Model of an ion on its third red and first blue sidebands with a Kerr term: lowest level of a sector

A doublet (σz = ±1, σ₊ = σ₋† = |↑⟩⟨↓|) couples to an untruncated oscillator a. In units of a's quantum,
H = a†a + 2.5σz + 0.5a†²a² + 0.15(a³σ₊ + a†³σ₋) + 0.6(a†σ₊ + aσ₋).
Enclose the lowest energy E among the states that H connects to |0,↑⟩ (no quanta).

Bounds are rounded outwards (lower ones down, upper ones up). Gaps, misses and percentage errors come from the printed numbers.

aσ₋ annihilates |0,↑⟩, and a†³σ₋ and a†σ₊ alternately generate |0,↑⟩, |3,↓⟩, |4,↑⟩, |7,↓⟩, |8,↑⟩, …. In this chain d(n) = ⟨n|H|n⟩ and β(n) = ⟨n−1|H|n⟩², counting sites from 0.
|4j,↑⟩: d(2j) = 4j + 2.5 + 0.5(4j)(4j−1) = 8j² + 2j + 2.5, β(2j) = 0.36(4j).
|4j+3,↓⟩: d(2j+1) = (4j+3) − 2.5 + 0.5(4j+3)(4j+2) = 8j² + 14j + 3.5, β(2j+1) = 0.0225(4j+3)(4j+2)(4j+1).
Thus d = 2.5, 3.5, 12.5, 25.5, 38.5, 63.5, 80.5, 117.5, … and β = 0, 0.135, 1.44, 4.725, 2.88, 22.275, 4.32, 61.425, ….

For any weight q > 0, a link can lower the energy by at most qψ(n)² + (β/q)ψ(n−1)², by a completed square. So H ≥ diag R, with R(n) = d(n) − q(n) − β(n+1)/q(n+1) and q(0) = 0. The weights q(2j) = 2(4j) and q(2j+1) = 0.15(4j+3)(4j+2) give
R(2j) = 8j² + 2j + 2.5 − 2(4j) − 0.15(4j+1) = 8j² − 6.6j + 2.35,
R(2j+1) = 8j² + 14j + 3.5 − 0.15(4j+3)(4j+2) − 0.18 = 5.6j² + 11j + 2.42.
So R = 2.35, 2.42, 3.75, 19.02, 21.15, … and E ≥ R(0) = 2.35.

Now keep sites 0 to 3 exact. For the tail, q(2j) = 2(4j) and q(2j+1) = 0.5(4j+3)(4j+2) give
R(2j) = 8j² + 2j + 2.5 − 2(4j) − 0.045(4j+1) = 8j² − 6.18j + 2.455,
R(2j+1) = 8j² + 14j + 3.5 − 0.5(4j+3)(4j+2) − 0.18 = 4j + 0.32.
Beyond site 3, R(n) ≥ R(5) = 8.32 ≥ x = 2.3637, so there the pivots of H − x, eliminated inwards by p(n) = d(n) − x − β(n+1)/p(n+1), are at least q(n). From q(4) = 16, rounding down:
p(3): 23.1363 − 2.88/16 → 22.9563
p(2): 10.1363 − 4.725/22.9563 → 9.9304
p(1): 1.1363 − 1.44/9.9304 → 0.9912
p(0): 0.1363 − 0.135/0.9912 → 0.0001
All are positive, so E ≥ 2.3637. The state ψ = (200, −74, 9, −1) has Σψ² = 45558 and Σdψ² = 100000 + 19166 + 1012.5 + 25.5 = 120204, and the links subtract 2(14800√0.135 + 666√1.44 + 9√4.725) ≥ 12513.2, so ⟨H⟩ ≤ (120204 − 12513.2)/45558 ≤ 2.3639.

The coupling lowers the level by S = d(0) − E ≈ 0.136. Each row is a separate certificate, whose pivots keep more digits than the worked ones.
last site kept | lower (pivots) | upper (chain cut there) | gap/S | time
1 | 2.359 | 2.380 | 0.15 | 4 ms
2 | 2.36376 | 2.36416 | 0.0029 | 4 ms
3 | 2.3638001 | 2.3638030 | 2.1e-5 | 5 ms
4 | 2.363801673 | 2.363801688 | 1.1e-7 | 5 ms

The bound 2.35 misses by 10% of S, of which 81% is ⟨R⟩ − R(0) and 19% the dropped squares. Uncertified, ⟨a†a⟩ ≈ 0.369 and ⟨σz⟩ ≈ 0.759.

Second-order perturbation theory about site 0 gives 2.5 − 0.135/1 ≈ 2.365000, which is too high by 0.88% of S. Fourth order adds (0.135/1²)(0.135/1 − 1.44/10) ≈ −0.001215, and the sum, 2.363785, is too low by 0.012% of S.

With the couplings scaled by λ, new round weights, and the miss and S taken from each row's upper bound:
λ | bound from the least R | E | its miss/S
0.25 | 2.490625 | [2.491557, 2.491558] | 11%
0.5 | 2.46250 | [2.46617, 2.46618] | 11%
1.5 | 2.1625 | [2.1902, 2.1903] | 9.0%
2 | 1.780 | [1.941, 1.942] | 29%
3 | 0.380 | [1.200, 1.201] | 63%